Is there a gap in a qubit chain with the moves 0100 ↔ 1000 and 0110 ↔ 1100?

Each site of an infinite chain has the states |0⟩, |1⟩, and H = Σhᵢ, where hᵢ acts on 4 consecutive sites as 2P₁ + P₂ + (1/2)P₃, with orthogonal projectors on
P₁: |0100⟩ − 2|1000⟩
P₂: |0110⟩ − 2|1100⟩
P₃: the span of |0011⟩, |1110⟩
Bound Δ, the infimum of the positive spectrum over all finite defects and domain walls between zero-energy states.

All bounds are rounded outwards (lower ones down, upper ones up). The percentage width comes from the printed bounds, as does the percentage after “at least”, which is rounded down.

The moves conserve the count N(1). Up to period 3, the repeating patterns on which no term acts are 0, 1 and 01.

Upper bounds. H maps a finite defect in such patterns only to other shapes and positions of it, and any positive level among these is at least Δ (z is the Bloch phase per step, tried at ±1). A search of hundreds of defects for low levels gave these examples:
- …000 1 000… only hops, in steps of 1. On it 5H = 10 − 4z − 4z⁻¹. At z = 1 this is 2/5.
- …0101 10 111… and …0101 1100 111… form a closed class, which stays in place. On it 5H = [[1,−2], [−2,9]]. Here the lowest level is (5 − 2√5)/5 ≤ 0.1056.
- …0101 1010… and …0101 110 0101… form a closed class, which stays in place. On it 10H = [[2,−4], [−4,13]]. Here the lowest level is (15 − √185)/20 ≤ 0.06993.
- …000 1 1010… reaches more than 1000 shapes. Keeping 3, 10, 40, 200, 1000 of them, always adding the narrowest neighbour (widths up to 4, 6, 11, 22, 47), and minimizing ⟨H²⟩/⟨H⟩, which ignores zero modes, gives Δ ≤ 0.531, 0.166, 0.0282, 0.02388, 0.02388.

On 5 sites, h₁+h₂ splits the strings on which it acts into connected classes:
00011 (and 5 more with this spectrum): 1/2
00100 01000 10000: [[2,−4,0], [−4,10,−4], [0,−4,8]]/5, eigenvalues 0, 6/5, 14/5
00110 01100 10100 11000: [[7,−4,0,0], [−4,10,0,−4], [0,0,4,−8], [0,−4,−8,24]]/10, characteristic polynomial 250x⁴ − 1125x³ + 1365x² − 470x + 32, eigenvalues 0.0898, 0.421, 1.22, 2.77
01001 10001: [[2,−4], [−4,8]]/5, eigenvalues 0, 2
01101 11001: [[1,−2], [−2,4]]/5, eigenvalues 0, 1
10110 11100: [[2,−4], [−4,13]]/10, characteristic polynomial 10x² − 15x + 1, eigenvalues (15 − √185)/20, (15 + √185)/20

On 7 sites, h₁+h₂+h₃+h₄ has these lowest classes:
the 11 strings connected to 0000110: eigenvalues 0.0175, 0.165, 0.531, 0.847, …
0001101 0011001 0101001 0110001 1001001 1010001 1100001: [[7,−4,0,0,0,0,0], [−4,15,0,−4,0,0,0], [0,0,4,−8,0,0,0], [0,−4,−8,26,0,0,−4], [0,0,0,0,4,−8,0], [0,0,0,0,−8,20,−8], [0,0,0,−4,0,−8,24]]/10, eigenvalues 0.0202, 0.121, 0.531, 1.53, …
0010110 0011100 (and 1 more with this spectrum): [[1,−2], [−2,9]]/5, characteristic polynomial 5x² − 10x + 1, eigenvalues (5 − 2√5)/5, (5 + 2√5)/5
0011010 0110010 1010010 1100010: [[7,−4,0,0], [−4,10,0,−4], [0,0,4,−8], [0,−4,−8,24]]/10, characteristic polynomial 250x⁴ − 1125x³ + 1365x² − 470x + 32, eigenvalues 0.0898, 0.421, 1.22, 2.77
the 11 strings connected to 0100110: eigenvalues 0.109, 0.129, 0.428, 0.792, …
0101101 0111001 (and 4 more with this spectrum): [[2,−4], [−4,13]]/10, characteristic polynomial 10x² − 15x + 1, eigenvalues (15 − √185)/20, (15 + √185)/20
0110110 0111100 1100110 1101100 1110100 1111000: [[4,−4,−4,0,0,0], [−4,13,0,0,0,0], [−4,0,15,−4,0,0], [0,0,−4,10,0,−4], [0,0,0,0,9,−8], [0,0,0,−4,−8,29]]/10, eigenvalues 0.127, 0.555, 0.836, 1.41, …

Lower bounds. Let εₘ be the least nonzero level of m consecutive terms with open ends. Terms more than 3 apart commute, so their products are ≥ 0, and ‖h‖ ≤ 2. Squaring the block and adding its translates, as Knabe did, then gives Δ ≥ (mεₘ − 3² × 2)/(m − 3), which no length below makes positive. More flexibly, a semidefinite program makes Σᵢⱼhᵢhⱼ/(m − |i − j|) − γΣhᵢ/m + Y⊗1 − 1⊗Y ≥ 0 on the block, where Y acts on the excited states of m − 1 terms, within each class of strings that they connect. Over all translates Y cancels and only distant products are missing, so H² ≥ γH and Δ ≥ γ.
m | largest matrix | εₘ ≥ | in the class of | unknowns in Y | γ | seconds
4 | 11 | 0.0175 | 0000110 | 86 | fails (≈ −0.27) | 0.06
5 | 22 | 0.0175 | 00001101 | 288 | fails (≈ −0.13) | 0.1
6 | 39 | 0.0175 | 000011010 | 964 | 0.00352 | 1
7 | 77 | 0.0175 | 0000110101 | 3246 | 0.02376 | 7
8 | 137 | 0.0175 | 00001101010 | – | not run | 0.2
9 | 270 | 0.0175 | 000011010101 | – | not run | 0.4

What mattered at m = 6. Each version of that inequality is limited by a worst block state (uncertified), whose products at distance 0, 1, … add up to about the best γ, in units of its energy. With Y = 0 it has 3, 17, 3, 25, 43, 9% of its energy on successive terms, whereas Y forces equal shares.
version | % of its energy in the leading parts of h | products by distance | γ
Y = 0 | P₁: 55, P₂: 25, P₃: 20 | 1.451, −1.214, 0.243, −1.110, 0.0004, ≈0 | none
no products beyond distance 3 | P₁: 56, P₂: 29, P₃: 15 | 1.492, −0.821, 0.183, −0.957 | none
full | P₁: 52, P₃: 25, P₂: 23 | 1.3964, −0.9548, 0.2659, −0.7145, 0.0094, 0.0011 | 0.00352

So 0.02376 ≤ Δ ≤ 0.02388, a width of 0.50% of the upper bound. The level ε₉ ≤ 0.0176, with 5, 56, 33, 6, ≈0, ≈0, ≈0, ≈0, ≈0% of its energy on successive terms (averaged over its degenerate states), lies at least 25% below Δ: the ends put it inside the bulk gap.